Two strictly correlated electrons in a Gaussian dot with a dome-shaped core

In the continuous plane, two electrons have a density ρ that is the sum of a part ∝ (1 − r²/4)² for r < 2, holding 1.2, and a part ∝ exp(−r²/9), holding 0.8. Pairs at distance d repel with w = 1/d. V is the least mean repulsion of any plan, a joint distribution of the two positions with density ρ.

Bounds on the repulsion are rounded outwards (lower ones down, upper ones up). Gaps come from the printed numbers.

The distance is at most r₁ + r₂, with equality on opposite sides of the centre. Its mean is therefore at most ∫rρ ≈ 1.2·(32/35) + 0.8·2.659 ≈ 3.224, and as w is falling and convex, V ≥ w(∫rρ) ≥ 0.310. Placing the second electron at −r₁ gives V ≤ ∫ρ/(4r) ≤ 0.599. Convexity also makes it best to match small radii with large ones, since swapping partners brings two distances closer together whenever one pair has both larger radii. With N(r) the mean number within r, the optimal plan has N(r₁) = t and N(r₂) = 2 − t, for t uniform in (0, 1). The two radii meet at r = 1.20.

To bound its energy, cut t into K equal slices. Since w is convex, a pair's mean repulsion in a slice is at least w at its mean distance (Jensen), and at most the chord of w there, drawn across all distances that the positions' ranges allow (w at the least, if they are unbounded). For K = 5, with the chords from unrounded radii:
t | inner radius | outer radius | mean distance | repulsion ≥ | ≤
0 to 0.2 | 0 to 0.461 | 3.53 to ∞ | 0.3043 + 4.552 | 0.205 | 0.284
0.2 to 0.4 | 0.461 to 0.671 | 2.50 to 3.53 | 0.5703 + 2.985 | 0.281 | 0.290
0.4 to 0.6 | 0.671 to 0.849 | 1.71 to 2.50 | 0.761 + 2.07 | 0.353 | 0.364
0.6 to 0.8 | 0.849 to 1.02 | 1.40 to 1.71 | 0.934 + 1.54 | 0.404 | 0.408
0.8 to 1 | 1.02 to 1.20 | 1.20 to 1.40 | 1.106 + 1.296 | 0.416 | 0.419

Averaging over the slices, with the last upper bound standing for V in gap/V:
K | V ≥ | V ≤ | gap/V | time
1 | 0.310 | 0.836 | 158% | <0.01 s
2 | 0.327 | 0.458 | 39% | <0.01 s
5 | 0.3318 | 0.3530 | 6.4% | 0.01 s
20 | 0.33342 | 0.33546 | 0.61% | 0.03 s
100 | 0.333564 | 0.333753 | 0.057% | 0.1 s
500 | 0.3335755 | 0.3335978 | 0.0067% | 0.5 s

The dual certificate is the Kantorovich potential u, with u′(r) = w′(r + f), where f is the partner's radius, and u(∞) = 0. Then u(r₁) + u(r₂) − w(d) is greatest on the plan, where it equals 0.648, so V = ∫ρu − 0.648. Uncertified values:
r | N(r) | f | w(r + f) | u(r) | u(f)
0.1 | 0.010 | 6.2897 | 0.157 | 0.646 | 0.158
0.23 | 0.052 | 4.97 | 0.192 | 0.642 | 0.198
0.4 | 0.152 | 3.86 | 0.235 | 0.634 | 0.248
0.57 | 0.298 | 2.983 | 0.281 | 0.623 | 0.306
0.72 | 0.453 | 2.26 | 0.336 | 0.609 | 0.375
0.85 | 0.602 | 1.71 | 0.391 | 0.591 | 0.447
0.98 | 0.754 | 1.46 | 0.410 | 0.570 | 0.487
1.1 | 0.893 | 1.30 | 0.417 | 0.550 | 0.515
1.2 | 1.004 | 1.19 | 0.418 | 0.532 | 0.533
1.5 | 1.276 | 0.9538 | 0.408 | 0.481 | 0.574
2.5 | 1.601 | 0.670 | 0.315 | 0.349 | 0.614
3.9 | 1.852 | 0.393 | 0.233 | 0.246 | 0.634